A Delsarte–Yudin test of the axes through the tensor product of simplices with 3 and 3 vertices as a ground state of 1/r² on ℝP³

N = 9 undirected axes in ℝ⁴ act as classical particles. Two at an angle θ have the distance r = sin θ. (As unit quaternions they are orientations of a rigid body, and θ is half the rotation angle.) The energy E sums 1/r² over all 36 pairs, and E₀ is its minimum. The candidate is the axes through the tensor products of unit vectors to the vertices of regular simplices of 3 and 3 points.

Bounds are rounded outwards (lower ones down, upper ones up). Unlike other decimals, differences from a bound (also as percentages) use its printed value.

Inner products multiply. Changing a factor contributes −1/2 and −1/2 respectively, in 2 and 2 ways. For axes these inner products are squared.

With t = cos²θ, a pair has f(t) = 1/(1 − t). The zonal polynomials of ℝP³ are P₁ = (4t − 1)/3, P₂ = (16t² − 12t + 1)/5, P₃ = (64t³ − 80t² + 24t − 1)/7, … Decimals are calculated from unrounded values, and then rounded.
t | partners n | f | P₁ | P₂ | P₃
1/16 | 4 | 16/15 | −1/4 | 1/16 | 13/448
1/4 | 4 | 4/3 | 0 | −1/5 | 1/7
So E/N = ½ Σ n f = 24/5. The candidate's structure factors S_k = 1 + Σ n P_k are S₁ = 0, S₂ = 9/20, S₃ = 27/16, so it's a 1-design. Any configuration's S_k are sums of squares, and for h = Σ c_k P_k,
2E/N = 9c₀ − h(1) + Σ n (f − h) + Σ_(k≥1) c_k S_k.
A bound needs h ≤ f and c₁, c₂, … ≥ 0.

Interpolating f at its own 1/16, 1/16, 1/4, 1/4 gives Newton coefficients 16/15, 256/225, 1024/675, 4096/2025, and h = 3052/2025 + (92/45) P₁ + (416/405) P₂ + (448/2025) P₃. It proves E₀/N ≥ 4.3822, and misses the candidate by (c₂S₂ + c₃S₃)/2 ≈ 0.418.

With S₁ = 0 the 8 partners have the mean t = 5/32, so Jensen's inequality suggests a tangent there. At t = 5/32, f = 32/27 and f′ = 1024/729, so the tangent is h = 320/243 + (256/243) P₁. The slack f − h = (1024/729)(t − 5/32)²/(1 − t) is nonnegative on [0, 1). Hence E₀/N ≥ (9c₀ − h(1))/2 = (9 × 320/243 − 64/27)/2, and
4.7407 ≤ E₀/N ≤ 4.8000.

These bounds differ by 0.0593, which is 1.9% of the 3.20 saved over random positions. Of the slack, 44.4% comes from t = 1/16 and 55.6% from t = 1/4. The candidate is not a ground state: numerical descent reaches a verified E/N ≤ 4.7723, which is below the candidate's E/N by 0.0277, or 47% of the gap. So 4.7407 ≤ E₀/N ≤ 4.7723.